Spin conditions in density-matrix bounds: B₂⁻, (7e, 8o)

The bond length is set to 1.64 Å. H is the Coulomb Hamiltonian of 7 electrons in the 8 natural orbitals of a CASSCF/cc-pVDZ solution, averaged equally over ⁴B₁g and ²B₂u, with 2 inner orbitals (1 ag, 1 b₁u) kept full. This finite model is defined by its integrals in double precision, and its lower bounds say nothing about the continuum.

Orbitals (D2h labels; main atomic weights):
1 (ag): σ; B 2s 80%, B 2p 20%
2 (b₁u): nonbonding σ; B 2s 56%, B 2p 43%
3 (b₃u), 4 (b₂u): π; B 2p 99%
5 (ag): σ; B 2p 78%, B 2s 20%
6 (b₂g), 7 (b₃g): π*; B 2p 99%
8 (b₁u): σ*; B 2p 55%, B 2s 44%

The determinant Φ with occupations |22111000⟩ and unpaired spins up lies at −49.1498 hartree. E is H's lowest quartet eigenvalue, in millihartree (mEh) from there, and −E will be called the correlation energy. How much does each way of imposing the spin tighten the lower bound, and can the bounds order the quartet and the doublet of this H?

Energy bounds are rounded outwards (lower ones down, upper ones up). The gaps and percentages that follow come from the printed numbers.

⟨H⟩ is linear in the one- and two-electron density matrices (the moments), so its minimum under conditions that every state obeys is a lower bound, here certified in interval arithmetic. The minimizing moments are called the optimum. With annihilators a, occupations n = a†a and their total N, ⟨B†B⟩ ≥ 0 for any linear combination B of monomials aa (D), a†a† (Q) or a†a (G). For aaa (T1) or a†aa (T2), the three-electron terms cancel in ⟨B†B + BB†⟩ ≥ 0. T2′ is ⟨B†B + CC†⟩ ≥ 0, where C is of type a†aa and B adds single annihilators to it.

Full CI (176 ⁴B₁g functions) gives a state Ψ with the leading weights |22111000⟩ 0.879, |21012100⟩ 0.029, |21102010⟩ 0.028, |20111200⟩ 0.0072, |20111020⟩ 0.0071, |11211100⟩ 0.0068 and occupations 1.970, 1.880, 0.973, 0.974, 1.046, 0.069, 0.067, 0.020. Ψ proves E ≤ −81.453 and is numerically exact, so a lower bound's gap to that is its own slack. The lowest doublet (²B₂u, led by |22210000⟩ 0.768, |20212000⟩ 0.092) is at most −65.559, the lowest sextet (⁶B₂u, led by |21111100⟩ 0.960, |12101110⟩ 0.013) is at most 45.9 and the lowest octet (⁸B₁u, led by |11111110⟩ 0.996, |10111111⟩ 0.0038) is at most 311.2.

With only ⟨X(N − 7)⟩ = 0, for X = 1 or a†a, every spin is admitted. ⟨X(S_z − 3/2)⟩ = 0 admits every S ≥ 3/2. ⟨S²⟩ = 15/4 on spin-averaged moments admits mixtures, such as 5/8 doublet and 3/8 sextet (5/8×3/4 + 3/8×35/4 = 15/4). Those trial states give 5/8×(−65.559) + 3/8×45.9 ≈ −23.8, which is above E, so this mixture does no harm. One can also fix ⟨S²⟩ together with any S_z of the quartet. In the top component, S_z = 3/2, which is Ψ's and has 5 ↑ and 2 ↓ electrons, ⟨S₋S₊⟩ = 15/4 − 3/2×5/2 = 0, so ⟨XS₊⟩ = 0 as well.

Lower bounds on E, with gaps over the correlation energy:
imposed | moments | DQG | DQG+T1 | DQG+T1+T2′ | seconds | ⟨S²⟩ at DQG
no spin | 202 | −137.1 (68%) | −121.3 (49%) | −89.46 (9.8%) | 0.07/0.1/0.6 | 2.93
S², averaged | 202 | −132.6 (63%) | −112.0 (38%) | −89.38 (9.7%) | 0.06/0.1/0.6 | 3.75
S_z = 3/2 alone | 480 | −94.97 (17%) | −88.53 (8.7%) | −82.423 (1.2%) | 0.2/0.4/2.6 | 3.87
S², S_z = 1/2 | 480 | −129.0 (58%) | −107.9 (32%) | −87.82 (7.8%) | 0.2/0.4/2.3 | 3.75
S², S_z = 3/2, S₊ | 480 | −94.59 (16%) | −88.26 (8.4%) | −82.194 (0.91%) | 0.2/0.4/2.7 | 3.75

The top component closes 74% of the averaged DQG gap.

With S_z = 3/2 alone, the DQG optimum breaks ⟨XS₊⟩ = 0 for X = a†₅↓a₅↑.
term of XS₊ | Ψ | that optimum
a†₁↑a†₅↓a₅↑a₁↓ | −0.001 | 0.001
a†₂↑a†₅↓a₅↑a₂↓ | 0.002 | 0.005
a†₃↑a†₅↓a₅↑a₃↓ | −0.002 | 0.003
a†₄↑a†₅↓a₅↑a₄↓ | −0.002 | 0.002
n₅↓ − n₅↑n₅↓ | 0.004 | 0.016
a†₅↓a†₆↑a₆↓a₅↑ | −0.001 | 0.003
a†₅↓a†₇↑a₇↓a₅↑ | −0.001 | 0.003
a†₅↓a†₈↑a₈↓a₅↑ | 0.000 | −0.001
sum | −0.001 (0 before rounding) | 0.032

Even in the top component, the DQG optimum violates T1, for example on orbitals 1 [σ] and 6, 7 [π*]. For B = a₇↑a₆↑a₁↓ (braces are anticommutators), {B†, B} = n₁↓n₆↑n₇↑ + (1−n₁↓)(1−n₆↑)(1−n₇↑) = 1 − n₁↓ − n₆↑ − n₇↑ + n₁↓n₆↑ + n₁↓n₇↑ + n₆↑n₇↑ has the mean 0.011 in Ψ, but −0.007 in that optimum. Alone, this inequality gives E ≥ −94.51, closing 0.6% of the gap.

There too, the DQG optimum violates T2, for example on orbitals 1 [σ], 3, 4 [π] and 6, 7 [π*]. Take B₁ = a†₇↑a₃↑a₁↓ and B₂ = a†₄↑a₆↑a₁↓.
rounded mean of | Ψ | DQG
{B₁†, B₁} = n₁↓n₃↑(1−n₇↑) + (1−n₁↓)(1−n₃↑)n₇↑ = n₇↑ + n₁↓n₃↑ − n₁↓n₇↑ − n₃↑n₇↑ | 0.900 | 0.892
{B₂†, B₂} = n₁↓(1−n₄↑)n₆↑ + (1−n₁↓)n₄↑(1−n₆↑) | 0.016 | 0.001
{B₁†, B₂} = −[n₁↓ + (1−n₁↓)]a†₃↑a†₄↑a₇↑a₆↑ = −a†₃↑a†₄↑a₇↑a₆↑ | 0.061 | 0.077
In the last column the cross term's size exceeds the Cauchy–Schwarz limit √(0.892×0.001) = 0.030. For B = B₁ − 8B₂, ⟨B†B + BB†⟩ = 0.892 + 64×0.001 − 16×0.077 = −0.276, against 0.948 in Ψ. Alone, this 2×2 block gives E ≥ −94.57, closing 0.2% of the gap.

With averaged moments, the DQG optimum violates T1, for example on orbitals 3 [π] and 6 [π*]. For B = a₆↑a₃↓a₃↑, {B†, B} = n₃↑n₃↓n₆↑ + (1−n₃↑)(1−n₃↓)(1−n₆↑) = 1 − n₃↑ − n₃↓ − n₆↑ + n₃↑n₃↓ + n₃↑n₆↑ + n₃↓n₆↑ has the mean 0.026 in the averaged Ψ, but −0.028 in that optimum.

The doublet is bounded with averaged moments and ⟨S²⟩ = 3/4. With the top component's bounds and the two trial energies, that encloses its height above the quartet.
conditions | doublet ≥ | at least | at most
DQG | −122.4 | −122.4 − (−81.453) = −40.947 | −65.559 − (−94.59) = 29.031
DQG+T1 | −108.2 | −108.2 − (−81.453) = −26.747 | −65.559 − (−88.26) = 22.701
DQG+T1+T2′ | −75.31 | −75.31 − (−81.453) = 6.143 | −65.559 − (−82.194) = 16.635
DQG+T1+T2′ proves that the quartet is the lower of the two in these orbitals, and the last rung pins the splitting to a width of 10.492, or 66% of the trial energies' difference.